Casimir bounds for Ni₁₅ as a wheel of 14 with spokes to alternate sites

All 15 sites are Ni²⁺ (s = 1). H = Σ J Sᵢ·Sⱼ over 21 bonds (model values, cm⁻¹):
J = 12 on 1–2, 1–14, 2–3, 3–4, 4–5, 5–6, 6–7, 7–8, 8–9, 9–10, 10–11, 11–12, 12–13, 13–14
J = −4 on 1–15, 3–15, 5–15, 7–15, 9–15, 11–15, 13–15
Bound E₀, the lowest of its 1.4×10⁷ energies, by splitting H into solvable pieces.

Bounds are rounded outwards (lower ones down, upper ones up). Gaps, the slack and its shares come from the printed numbers.

If H is a sum of pieces, E₀ is at least the sum of their lowest eigenvalues. S(A) sums the spins on the sites A, so S(A)² = Σ s(s+1) + 2Σ Sᵢ·Sⱼ. Two such spins of sizes a and b, coupled to c (written a ⊗ b → c), have S(A)·S(B) = [c(c+1) − a(a+1) − b(b+1)]/2. Images are under the 14 symmetries generated by (2 14)(3 13)(4 12)(5 11)(6 10)(7 9) and (1 3)(4 14)(5 13)(6 12)(7 11)(8 10).

Minimizing each bond, E₀ ≥ −14×12×1×(1 + 1) − 7×4×1×1 = −364. That would need S₁·S(2,14) = −2×2 = −4, below its minimum −3.

A star is a site with some of its neighbours. A linear program shares the couplings among stars:
  12 S₂·S(1,3) ≥ −12×1×(2 + 1) = −36 [7 images]
  −4 S₁·S₁₅ ≥ −4×1×1 = −4; likewise S₃·S₁₅, S₅·S₁₅, S₇·S₁₅, S₉·S₁₅, S₁₁·S₁₅ and S₁₃·S₁₅
So E₀ ≥ −7×36 − 7×4 = −280. Bicliques such as S(1,3)·S(2,15) gain nothing.

Any state's mean energy bounds E₀ from above. A collinear state with 2, 4, 6, 8, 10, 12, 14 down satisfies every bond and gives −14×12 − 7×4 = −196. In a coupled state Sᵢ acts as gᵢS(A) (projection theorem), with g = 1 at first. Joining A to B adds the energy K times the product S(A)·S(B), where K = Σ J gᵢgⱼ over the bonds between them:
  Align S(2,14) to 2: g = 1/2.
  Align S(5,7) to 2: g = 1/2.
  Align S(8,10) to 2: g = 1/2.
  Align S(11,13) to 2: g = 1/2.
  S(5,7) with S₆, 2 ⊗ 1 → 1: product (2 − 6 − 2)/2 = −3, K = 2×12×(1/2) = 12, energy −36; g scales by (6 − 3)/2 = 3/2 and −1/2.
  S(8,10) with S₉, 2 ⊗ 1 → 1: product (2 − 6 − 2)/2 = −3, K = 2×12×(1/2) = 12, energy −36; g scales by (6 − 3)/2 = 3/2 and −1/2.
  S(11,13) with S₁₂, 2 ⊗ 1 → 1: product (2 − 6 − 2)/2 = −3, K = 2×12×(1/2) = 12, energy −36; g scales by (6 − 3)/2 = 3/2 and −1/2.
  S(5,6,7) with S₁₅, 1 ⊗ 1 → 2: product (6 − 2 − 2)/2 = 1, K = −2×4×(3/4) = −6, energy −6; g scales by 1/2 and 1/2.
  S(5,6,7,15) with S(11,12,13), 2 ⊗ 1 → 3: product (12 − 6 − 2)/2 = 2, K = −2×4×(1/2)×(3/4) = −3, energy −6; g scales by (6 + 2)/12 = 2/3 and 1/3.
  S(5,6,7,11,12,13,15) with S(8,9,10), 3 ⊗ 1 → 2: product (6 − 12 − 2)/2 = −4, K = 2×12×(1/4)×(3/4) − 4×(−1/2)×(1/3) = 31/6, energy −62/3; g scales by (12 − 4)/6 = 4/3 and −1/3.
  S₃ with S(5…13,15), 1 ⊗ 2 → 3: product (12 − 2 − 6)/2 = 2, K = −4×(4/9) = −16/9, energy −32/9; g scales by (2 + 2)/12 = 1/3 and 2/3.
  S(3,5…13,15) with S₄, 3 ⊗ 1 → 2: product (6 − 12 − 2)/2 = −4, K = 12×(1/3) + 12×(2/9) = 20/3, energy −80/3; g scales by (12 − 4)/6 = 4/3 and −1/3.
  S₁ with S(3…13,15), 1 ⊗ 2 → 3: product (12 − 2 − 6)/2 = 2, K = −4×(32/81) = −128/81, energy −256/81; g scales by (2 + 2)/12 = 1/3 and 2/3.
  S(1,3…13,15) with S(2,14), 3 ⊗ 2 → 1: product (2 − 12 − 6)/2 = −8, K = 2×12×(1/3)×(1/2) + 12×(8/27)×(1/2) + 12×(16/81)×(1/2) = 188/27, energy −1504/27.
So E₀ ≤ −3×36 − 2×6 − 62/3 − 32/9 − 80/3 − 256/81 − 1504/27 = −18610/81, with S = 1.

method | certified E₀ | relative gap to −255.13
21 bonds | ≥ −364.00 | 43%
+ 155 stars | ≥ −280.00 | 9.7%
+ 7 bicliques | ≥ −280.00 | 9.7%
+ mixtures of S(A)², S(B)², S(A)·S(B) on pairs, ≤ 6 connected sites, stars or bicliques (0.1 s) | ≥ −280.00 | 9.7%
SDP, ⟨O†O⟩ ≥ 0 for O linear in the spins (12 moments, <0.1 s) | ≥ −392.01 | 54%
SDP, O quadratic (456 moments, 0.6 s) | ≥ −258.30 | 1.2%
collinear | ≤ −196.00 | 23%
coupled | ≤ −229.75 | 9.9%
matrix-product state (80 multiplets kept, S = 1, 2 s) | ≤ −255.13 | 0

Uncertified ⟨Sᵢ·Sⱼ⟩, averaged over images, in the matrix-product state (coupled state in brackets): −1.380 (−1.240) on 1–2, 0.835 (0.764) on 1–15. The last split's slack, −255.13 + 280 = 24.87, divides among its pieces by how far their means in that state (from unrounded correlations) exceed their minima:
piece | mean | minimum | share with images
12 S₂·S(1,3) | −33.11 | −36 | 81%
−4 S₁·S₁₅ | −3.34 | −4 | 19%